A one-dimensional cluster ABC with contact forces

The real line holds one particle A of mass 3, one particle B of mass 4 and one particle C of mass 4. H = Σpᵢ²/2mᵢ + Σgᵢⱼδ(xᵢ − xⱼ) over three pairs (ħ = 1), where g(AB) = −2, g(AC) = −1 and g(BC) = −1. Is ABC stable, and where is the bottom E of its spectrum?

Decimal bounds, including those on the margin of stability, are rounded outwards (lower ones down, upper ones up). Percentages come from the printed bounds.

A pair of reduced mass μ has the cusp exp(−κ|x|), with κ = −μg: κ(AB) = 2 × 12/7 = 24/7, κ(AC) = 1 × 12/7 = 12/7 and κ(BC) = 1 × 2 = 2. So AB is bound at −½ × 24/7 × 2 = −24/7, AC is bound at −½ × 12/7 × 1 = −6/7 and BC is bound at −½ × 2 × 1 = −1.

Hall–Post: the internal kinetic energy is the sum of the pairs' relative ones with weights (mᵢ + mⱼ)/11, and each weight divides that pair's energy. That gives E ≥ −(24/7)/(7/11) − (6/7)/(7/11) − 1/(8/11) = −3179/392 ≥ −8.1097.

Barta: E is at least the least Hψ/ψ of any positive ψ. The product ψ of the three cusps cancels every δ, and decays in each gap at the rate a = Σκ of the pairs spanning it. With vᵢ = −∂ᵢ ln ψ/mᵢ, the three orderings up to reflection have
ordering | a | v | Hψ/ψ = −Σ½mv² | probability
ABC | 36/7, 26/7 | −12/7, 5/14, 13/14 | −216/49 − 25/98 − 169/98 = −313/49 | 19/50
ACB | 36/7, 38/7 | −12/7, −1/14, 19/14 | −216/49 − 1/98 − 361/98 = −397/49 | 13/50
BAC | 38/7, 26/7 | −19/14, 4/7, 13/14 | −361/98 − 24/49 − 169/98 = −289/49 | 9/25
The least value, in ACB, proves E ≥ −397/49 ≥ −8.1021. The probabilities go as 1/Πa, and averaging gives E ≤ −233/35 ≤ −6.6571.

The v need not be a gradient. Squaring ∂ᵢ + mᵢvᵢ proves E ≥ −max Σ½mv² whenever the separation speeds of two neighbours, before and after their exchange, add up to at least −2g: 4 for AB, 2 for AC and 2 for BC. The optimum rounds to this, with v reversed and negated in mirror images.
ordering | v | Σ½mv²
ABC | −1.74, 0.3, 1 | 6.7214
ACB | −1.56, −0.07, 1.23 | 6.686
BAC | −1.43, 0.53, 1.04 | 6.67435
In ABC, for instance, AB has 2.04 + 1.96 = 4 with BAC and BC has 0.7 + 1.3 = 2 with ACB. Hence E ≥ −6.7214.

For an upper bound, let the rate in a gap depend freely on the two groups that it separates: a = 5.1 for A–BC, 5.4 for B–AC and 3.9 for C–AB.
ordering | probability | v | Σ½mv² | contacts Σga
ABC | 0.3750 | −1.7, 0.3, 0.975 | 6.416 | −10.2 − 3.9 = −14.1
ACB | 0.2708 | −1.7, −0.075, 1.35 | 7.991 | −5.1 − 5.4 = −10.5
BAC | 0.3542 | −1.35, 0.5, 0.975 | 5.921 | −10.8 − 3.9 = −14.7
The unrounded entries give E ≤ −6.6700, and sums of 3, 8 and 24 such functions give −6.6745, −6.6793 and −6.6805 (0.51 s).

Against E ≤ −6.6805, relative gaps are 21% for Hall–Post, 21% for Barta and 0.22% for the unrounded v, whose bound is −6.6951 (8 ms). Uncertified, the optimum's multipliers (and the trial state) give probability 0.368 (0.373) to ABC, 0.334 (0.344) to BAC and 0.298 (0.283) to ACB, while ⟨δ⟩ is 3.83 (3.82) for AB, 2.78 (2.77) for AC and 2.94 (2.96) for BC.

Thresholds are −24/7 for C + AB, −1 for A + BC and −6/7 for B + AC. So ABC is stable, by at least 3.2519 and at most 3.2666, against C + AB.